Quantum Max Cut on a graph with 13 vertices and 26 edges

On 13 qubits, hᵢⱼ = (1 − SWAPᵢⱼ)/2 projects on a singlet. Bound the top eigenvalue λ of Σ hᵢⱼ over the 26 edges 1–2, 1–6, 1–13, 2–3, 2–5, 2–11, 3–4, 3–12, 4–5, 4–9, 4–13, 5–6, 5–8, 6–7, 6–10, 7–8, 7–11, 8–9, 8–12, 9–10, 10–11, 10–12, 10–13, 11–12, 11–13, 12–13.

Bounds are rounded outwards (lower ones down, upper ones up). Percentages come from the printed bounds, and the share of λ that the matching achieves is rounded down.

Any state's score bounds λ from below. A maximum cut, {1,3,5,7,9,12,13} | {2,4,6,8,10,11}, misses 1–13, 2–11, 3–12, 6–10, 10–11, 12–13, and scores 20/2 as a product state. Singlets on the matching 2–3, 4–9, 5–8, 6–10, 7–11, 12–13 leave 1/4 on the other edges, and score 6 + 20/4 = 11.

From above, a star of d edges has Σh ≤ (d+1)/2, so the positive parts of 2⟨h⟩ − 1 form a fractional matching. Its dual, yᵢ + yⱼ ≥ 1 with y = 1/2 on every vertex, gives λ ≤ (26 + 6.5)/2 = 16.25.

Squares of Hermitian operators are nonnegative, and expand by h² = h and {hᵢⱼ, hᵢₖ} = (hᵢⱼ + hᵢₖ − hⱼₖ)/2. Images are under the 4 symmetries generated by (1 3 9 7)(2 4 8 6)(10 11 13 12).
  (2 − (h₁,₂ + h₁,₆ + h₁,₁₃))² = 4 − 2(h₁,₂ + h₁,₆ + h₁,₁₃) − 0.5(h₂,₆ + h₂,₁₃ + h₆,₁₃), weight 55, 4 images
  (5 − 2(h₁,₂ + h₂,₃ + h₂,₅ + h₂,₁₁))² = 25 − 10(h₁,₂ + h₂,₃ + h₂,₅ + h₂,₁₁) − 2(h₁,₃ + h₁,₅ + h₁,₁₁ + h₃,₅ + h₃,₁₁ + h₅,₁₁), weight 15, 4 images
  (5 − 2(h₂,₅ + h₄,₅ + h₅,₆ + h₅,₈))² = 25 − 10(h₂,₅ + h₄,₅ + h₅,₆ + h₅,₈) − 2(h₂,₄ + h₂,₆ + h₂,₈ + h₄,₆ + h₄,₈ + h₆,₈), weight 11
  (6 − 3h₁,₁₃ − 2(h₄,₁₃ + h₁₀,₁₃ + h₁₁,₁₃ + h₁₂,₁₃))² = 36 − 15h₁,₁₃ − 11(h₄,₁₃ + h₁₀,₁₃ + h₁₁,₁₃ + h₁₂,₁₃) − 3(h₁,₄ + h₁,₁₀ + h₁,₁₁ + h₁,₁₂) − 2(h₄,₁₀ + h₄,₁₁ + h₄,₁₂ + h₁₀,₁₁ + h₁₀,₁₂ + h₁₁,₁₂), weight 10, 4 images
The weighted sum is ≥ 0, with constant 4×55×4 + 4×15×25 + 11×25 + 4×10×36 = 4095. Dropping non-edges, each coefficient of −h should reach 260:
  1–2, 3–4, 6–7, 8–9: 55×2 + 15×10 = 260
  1–6, 2–3, 4–9, 7–8: 55×2 + 15×10 = 260
  1–13, 3–12, 7–11, 9–10: 55×2 + 10×15 = 260
  2–5, 4–5, 5–6, 5–8: 15×10 + 11×10 = 260
  2–11, 4–13, 6–10, 8–12: 15×10 + 10×11 = 260
  10–11, 10–12, 11–13, 12–13: 2×10×2 + 2×10×11 = 260
  10–13, 11–12: 2×10×11 + 2×10×2 = 260
So λ ≤ 4095/260 = 15.75.

Diagonalization certifies 13.6627 ≤ λ ≤ 13.6628. Measured from the lower end, the stars are 19% off and these squares 15%. At level k of a hierarchy, a semidefinite program finds the best sum of squares of degree-k polynomials in Paulis or swaps:
  Pauli level 1 (21 moments): λ ≤ 19.3637, 42% off
  swap level 1 (570 moments, 0.2 s): λ ≤ 14.3971, 5.4% off
  Pauli level 2 (570 moments, 0.6 s): λ ≤ 14.0834, 3.1% off

Uncertified ⟨h⟩ at swap level 1 (in brackets, the top eigenstate), for one edge of each symmetry class: 0.56 (0.50) on 1–2, 0.61 (0.69) on 1–6, 0.69 (0.54) on 1–13, 0.57 (0.53) on 2–5, 0.54 (0.52) on 2–11, 0.36 (0.27) on 10–11, 0.54 (0.74) on 10–13. The relaxation puts 24.357 on the 78 pairs within {1…13}, where a total spin ≥ 1/2 allows (13 − 1)(13 + 3)/8 = 24. That constraint alone gives 14.2509, closing 20% of the gap.

Total spin 13/2 scores 0. For each lower total spin S, the top eigenvalue, and its bound from swap level 1 with ⟨hS²⟩ = S(S+1)⟨h⟩ imposed:
  S = 11/2, irrep [12,1], dimension 13 − 1 = 12: x/2 ≈ 3.465, where x³ − 13x² + 50x − 55 = 0; bound 3.705
  S = 9/2, irrep [11,2], dimension 78 − 13 = 65: 6.597; bound 7.070
  S = 7/2, irrep [10,3], dimension 286 − 78 = 208: 9.127; bound 9.853
  S = 5/2, irrep [9,4], dimension 715 − 286 = 429: 11.284; bound 11.964
  S = 3/2, irrep [8,5], dimension 1287 − 715 = 572: 12.668; bound 13.427
  S = 1/2, irrep [7,6], dimension 1716 − 1287 = 429: 13.663; bound 14.251
Only S = 1/2 has a bound reaching λ.

By the printed squares alone, the matching achieves 11/15.75 ≥ 69.8% of λ. With an integral matching the star formula would read (26 + 6)/2 = 16, and the squares prove that too.